Spectral gap of a quantum graph with eleven vertices and 19 wires

The wires are AB, CD, DI, EG, GH, GI, HJ of length 1; BC, CE, FK of length 2; AF, AH, BJ, CF, DK, EK, HK, IJ, JK of length 4. The Hamiltonian is −d²/dx², with ψ continuous and outgoing slopes that add up to zero at each vertex, so λ₁ = 0. Bound the gap λ₂. Which wire's length matters most?

Bounds are rounded outwards (lower ones down, upper ones up). Percentages and ratios come from the printed bounds.

No single cut disconnects the graph, so rearrangement compares it with a ring of the same length 49: λ₂ ≥ 4π²/2401 ≥ 0.0164.

From above, take ψ linear on each wire, with A = 12, B = 9, C = 1, D = −3, E = −5, F = 8, G = −5, H = −4, I = −5, J = −4, K = −4.

wire | ℓ | ∫ψ′² | ∫ψ | ∫ψ²
AB | 1 | 9 | 21/2 | 111
AF | 4 | 4 | 40 | 1216/3
AH | 4 | 64 | 16 | 448/3
BC | 2 | 32 | 10 | 182/3
BJ | 4 | 169/4 | 10 | 244/3
CD | 1 | 16 | −1 | 7/3
CE | 2 | 18 | −4 | 14
CF | 4 | 49/4 | 18 | 292/3
DI | 1 | 4 | −4 | 49/3
DK | 4 | 1/4 | −14 | 148/3
EG | 1 | 0 | −5 | 25
EK | 4 | 1/4 | −18 | 244/3
FK | 2 | 72 | 4 | 32
GH | 1 | 1 | −9/2 | 61/3
GI | 1 | 0 | −5 | 25
HJ | 1 | 0 | −4 | 16
HK | 4 | 0 | −16 | 64
IJ | 4 | 1/4 | −18 | 244/3
JK | 4 | 0 | −16 | 64
all | 49 | 1101/4 | −1 | 1396

With its mean removed, λ₂ ≤ (1101/4)/(1396 − (−1)²/49) = 17983/91204 ≤ 0.1972.

On all such functions, ∫ψ′² − 0.18∫ψ² has the diagonal (0.96, 1.33, 1.71, 1.89, 1.33, 0.4, 2.82, 1.9, 1.89, 0.97, 0.42) and the off-diagonals −1.03 for ℓ = 1, −0.56 for ℓ = 2 and −0.37 for ℓ = 4. Of its pivots 0.960, 0.225, 0.316, −1.47, 2.61, 3.39, 1.97, 1.61, 0.602, 0.438, 0.425, one is negative, so these functions' gap exceeds 0.18. The rest of a general ψ vanishes at the vertices, adds its energy without a cross term, and costs at least π²/16. By Cauchy–Schwarz, 1/λ₂ ≤ 1/0.18 + 16/π², so λ₂ ≥ 0.1393. Dividing the wires into equal elements, the same two arguments give:

length | nodes | lower | upper | width/upper | time
1 | 41 | 0.1621 | 0.1649 | 1.7% | 3 ms
1/2 | 90 | 0.16256 | 0.16324 | 0.42% | 9 ms
1/4 | 188 | 0.16265 | 0.16282 | 0.10% | 30 ms
1/8 | 384 | 0.162673 | 0.162716 | 0.026% | 0.1 s

On a wire of length ℓ, a solution of energy k² is fixed by its end values, which allows an exact count. The number of levels below k² is Σ⌊kℓ/π⌋ plus the number of negative Gaussian pivots of the vertex matrix with diagonal Σ cot kℓ and off-diagonals −1/sin kℓ.

Here every kℓ is below π, so only the pivots count.

k | pivots, A to K | count
0.40333 | 2.26, 0.385, −0.769, 13.1, 4.14, 6.43, 4.85, 3.78, 1.21, 0.333, 0.0016 | 1
0.40334 | 2.26, 0.385, −0.772, 13.1, 4.14, 6.43, 4.85, 3.78, 1.21, 0.332, −0.00042 | 2

The count alone gives 0.1626750 ≤ λ₂ ≤ 0.1626832, and its lower bound is 9.9 times the first one.

Shortening a wire cannot lower λ₂. Here each in turn loses a length of 1/2.

wire | trial ψ at its vertices | new λ₂ ≥ | new λ₂ ≤ | change of midpoint
AH | 12, −4 | 0.16843 | 0.16844 | +3.5%
BJ | 9, −4 | 0.16626 | 0.16627 | +2.2%
FK | 8, −4 | 0.17311 | 0.17312 | +6.4%
BC | 9, 1 | 0.16612 | 0.16613 | +2.1%
CF | 1, 8 | 0.16472 | 0.16473 | +1.3%
CE | 1, −5 | 0.16515 | 0.16516 | +1.5%
AF | 12, 8 | 0.17084 | 0.17085 | +5.0%
CD | 1, −3 | 0.16799 | 0.16800 | +3.3%
AB | 12, 9 | 0.16920 | 0.16921 | +4.0%
DI | −3, −5 | 0.16427 | 0.16428 | +0.98%
DK | −3, −4 | 0.16364 | 0.16365 | +0.59%
EK | −5, −4 | 0.16401 | 0.16402 | +0.82%
GH | −5, −4 | 0.16366 | 0.16367 | +0.61%
IJ | −5, −4 | 0.16413 | 0.16414 | +0.89%
EG | −5, −5 | 0.16347 | 0.16348 | +0.49%
GI | −5, −5 | 0.16360 | 0.16361 | +0.57%
HJ | −4, −4 | 0.16335 | 0.16336 | +0.42%
HK | −4, −4 | 0.16384 | 0.16385 | +0.72%
JK | −4, −4 | 0.16412 | 0.16413 | +0.89%

Among these, the largest rise is 6.4%, for FK.